A ground-state mean from energy bounds: the Ising model in a tilted field on an open chain of three sites

Each site has a spin ½ with Pauli matrices X, Y, Z, and a string is a product of these. Enclose ⟨O⟩ in any ground state, for
  (a) H = −2Z₁Z₂ − 2Z₂Z₃ − 3X₁ − 3X₂ − 3X₃ − 2Z₁ − 2Z₂ − 2Z₃
    O = Z₁ + Z₂ + Z₃
  (b) H = Z₁Z₂ + Z₂Z₃ − 4X₁ − 4X₂ − 4X₃ − Z₁ − 2Z₂ − Z₃
    O = Z₁ + Z₂ + Z₃
  (c) H = −Z₁Z₂ − Z₂Z₃ − 4X₁ − 5X₂ − 4X₃ − 2Z₁ − Z₂ − 2Z₃
    O = Z₁Z₂ + Z₂Z₃

Bounds are rounded outwards (lower ones down, upper ones up). Percentages come from the rounded numbers as printed.

(a) For an upper bound, take these blocks side by side (unnormalized, with Z = 1 on ↑):
  3|↑⟩ + |↓⟩ on site 1, with ⟨X₁⟩ = 3/5, ⟨Z₁⟩ = 4/5
  4|↑⟩ + |↓⟩ on site 2, with ⟨X₂⟩ = 8/17, ⟨Z₂⟩ = 15/17
  3|↑⟩ + |↓⟩ on site 3, with ⟨X₃⟩ = 3/5, ⟨Z₃⟩ = 4/5
A term's mean is the product of its parts' means in the blocks. This gives ⟨H⟩ = −2·(4/5)·(15/17) − 2·(15/17)·(4/5) − 3·(3/5) − 3·(8/17) − 3·(3/5) − 2·(4/5) − 2·(15/17) − 2·(4/5) = −64/5 = −12.8.

If K = H + λO has ⟨K⟩ ≥ L in every state, then in a ground state λ⟨O⟩ is at least L minus the trial energy.

For λ = 3/2, K = −2Z₁Z₂ − 2Z₂Z₃ − 3X₁ − 3X₂ − 3X₃ − (1/2)Z₁ − (1/2)Z₂ − (1/2)Z₃. On any set of mutually anticommuting strings P, Σ⟨P⟩² ≤ 1, because the operator Σ⟨P⟩P has the mean Σ⟨P⟩² and squares to that same number. These inequalities can be added with weights. The weighted sets
  2 × {X₁, Z₁}
  2 × {X₂, Z₂}
  6 × {Z₁Z₂, X₁}
  3 × {Z₁Z₂, X₂}
  2 × {X₃, Z₃}
  3 × {Z₂Z₃, X₂}
  6 × {Z₂Z₃, X₃}
add up to 9⟨Z₁Z₂⟩² + 9⟨Z₂Z₃⟩² + 8⟨X₁⟩² + 8⟨X₂⟩² + 8⟨X₃⟩² + 2⟨Z₁⟩² + 2⟨Z₂⟩² + 2⟨Z₃⟩² ≤ 24. By Cauchy–Schwarz, with each squared coupling divided by its coefficient in that sum,
  ⟨K⟩² ≤ 24·(4/9 + 4/9 + 9/8 + 9/8 + 9/8 + (1/4)/2 + (1/4)/2 + (1/4)/2) = 334/3,
so ⟨O⟩ ≥ (−√(334/3) + 12.8)/(3/2) ≥ 1.499.

For λ = −3, K = −2Z₁Z₂ − 2Z₂Z₃ − 3X₁ − 3X₂ − 3X₃ − 5Z₁ − 5Z₂ − 5Z₃. The weighted sets
  5 × {X₁, Z₁}
  5 × {X₂, Z₂}
  1 × {Z₁Z₂, X₁}
  1 × {Z₁Z₂, X₂}
  5 × {X₃, Z₃}
  1 × {Z₂Z₃, X₂}
  1 × {Z₂Z₃, X₃}
add up to 2⟨Z₁Z₂⟩² + 2⟨Z₂Z₃⟩² + 6⟨X₁⟩² + 7⟨X₂⟩² + 6⟨X₃⟩² + 5⟨Z₁⟩² + 5⟨Z₂⟩² + 5⟨Z₃⟩² ≤ 19. By Cauchy–Schwarz,
  ⟨K⟩² ≤ 19·(4/2 + 4/2 + 9/6 + 9/7 + 9/6 + 25/5 + 25/5 + 25/5) = 3097/7,
so ⟨O⟩ ≤ (√(3097/7) − 12.8)/3 ≤ 2.745.

Hence 1.499 ≤ ⟨O⟩ ≤ 2.745, which is 21% of [−3, 3]. Numerically (uncertified) ⟨O⟩ ≈ 2.362.

(b) For an upper bound, take the state:
  7|↑↑↑⟩ + 6|↑↑↓⟩ + 6|↑↓↑⟩ + 4|↑↓↓⟩ + 6|↓↑↑⟩ + 6|↓↑↓⟩ + 4|↓↓↑⟩ + 3|↓↓↓⟩ on sites 1, 2 and 3, with ⟨X₁⟩ = ⟨X₃⟩ = 38/39, ⟨Z₁⟩ = ⟨Z₃⟩ = 20/117, ⟨X₂⟩ = 12/13, ⟨Z₂⟩ = 40/117, ⟨Z₁Z₂⟩ = ⟨Z₂Z₃⟩ = −7/117
This gives ⟨H⟩ = −7/117 − 7/117 − 4·(38/39) − 4·(12/13) − 4·(38/39) − 20/117 − 2·(40/117) − 20/117 = −1478/117 ≤ −12.6324.

For λ = 1, K = Z₁Z₂ + Z₂Z₃ − 4X₁ − 4X₂ − 4X₃ − Z₂. The weighted sets
  1 × {X₂, Z₂}
  1 × {Z₁Z₂, X₁}
  1 × {Z₂Z₃, X₃}
add up to ⟨Z₁Z₂⟩² + ⟨Z₂Z₃⟩² + ⟨X₁⟩² + ⟨X₂⟩² + ⟨X₃⟩² + ⟨Z₂⟩² ≤ 3. By Cauchy–Schwarz,
  ⟨K⟩² ≤ 3·(1 + 1 + 16 + 16 + 16 + 1) = 153,
so ⟨O⟩ ≥ (−√153 + 12.6324) ≥ 0.263.

For λ = −2, K = Z₁Z₂ + Z₂Z₃ − 4X₁ − 4X₂ − 4X₃ − 3Z₁ − 4Z₂ − 3Z₃. The weighted sets
  3 × {X₁, Z₁}
  4 × {X₂, Z₂}
  1 × {Z₁Z₂, X₁}
  3 × {X₃, Z₃}
  1 × {Z₂Z₃, X₃}
add up to ⟨Z₁Z₂⟩² + ⟨Z₂Z₃⟩² + 4⟨X₁⟩² + 4⟨X₂⟩² + 4⟨X₃⟩² + 3⟨Z₁⟩² + 4⟨Z₂⟩² + 3⟨Z₃⟩² ≤ 12. By Cauchy–Schwarz,
  ⟨K⟩² ≤ 12·(1 + 1 + 16/4 + 16/4 + 16/4 + 9/3 + 16/4 + 9/3) = 288,
so ⟨O⟩ ≤ (√288 − 12.6324)/2 ≤ 2.170.

Hence 0.263 ≤ ⟨O⟩ ≤ 2.170, which is 32% of [−3, 3]. Numerically ⟨O⟩ ≈ 0.669.

(c) For an upper bound, take the state:
  7|↑↑↑⟩ + 4|↑↑↓⟩ + 4|↑↓↑⟩ + 3|↑↓↓⟩ + 4|↓↑↑⟩ + 2|↓↑↓⟩ + 3|↓↓↑⟩ + 2|↓↓↓⟩ on sites 1, 2 and 3, with ⟨X₁⟩ = ⟨X₃⟩ = 36/41, ⟨Z₁⟩ = ⟨Z₃⟩ = 19/41, ⟨X₂⟩ = 112/123, ⟨Z₂⟩ = 47/123, ⟨Z₁Z₂⟩ = ⟨Z₂Z₃⟩ = 11/41
This gives ⟨H⟩ = −11/41 − 11/41 − 4·(36/41) − 5·(112/123) − 4·(36/41) − 2·(19/41) − 47/123 − 2·(19/41) = −1765/123 ≤ −14.3495.

For λ = 1, K = −4X₁ − 5X₂ − 4X₃ − 2Z₁ − Z₂ − 2Z₃. The weighted sets
  5 × {X₁, Z₁}
  6 × {X₂, Z₂}
  5 × {X₃, Z₃}
add up to 5⟨X₁⟩² + 6⟨X₂⟩² + 5⟨X₃⟩² + 5⟨Z₁⟩² + 6⟨Z₂⟩² + 5⟨Z₃⟩² ≤ 16. By Cauchy–Schwarz,
  ⟨K⟩² ≤ 16·(16/5 + 25/6 + 16/5 + 4/5 + 1/6 + 4/5) = 592/3,
so ⟨O⟩ ≥ (−√(592/3) + 14.3495) ≥ 0.301.

For λ = −2, K = −3Z₁Z₂ − 3Z₂Z₃ − 4X₁ − 5X₂ − 4X₃ − 2Z₁ − Z₂ − 2Z₃. The weighted sets
  4 × {X₁, Z₁}
  2 × {X₂, Z₂}
  3 × {Z₁Z₂, X₁}
  3 × {Z₁Z₂, X₂}
  4 × {X₃, Z₃}
  3 × {Z₂Z₃, X₂}
  3 × {Z₂Z₃, X₃}
add up to 6⟨Z₁Z₂⟩² + 6⟨Z₂Z₃⟩² + 7⟨X₁⟩² + 8⟨X₂⟩² + 7⟨X₃⟩² + 4⟨Z₁⟩² + 2⟨Z₂⟩² + 4⟨Z₃⟩² ≤ 22. By Cauchy–Schwarz,
  ⟨K⟩² ≤ 22·(9/6 + 9/6 + 16/7 + 25/8 + 16/7 + 4/4 + 1/2 + 4/4) = 8129/28,
so ⟨O⟩ ≤ (√(8129/28) − 14.3495)/2 ≤ 1.345.

Hence 0.301 ≤ ⟨O⟩ ≤ 1.345, which is 26% of [−2, 2]. Numerically ⟨O⟩ ≈ 0.498.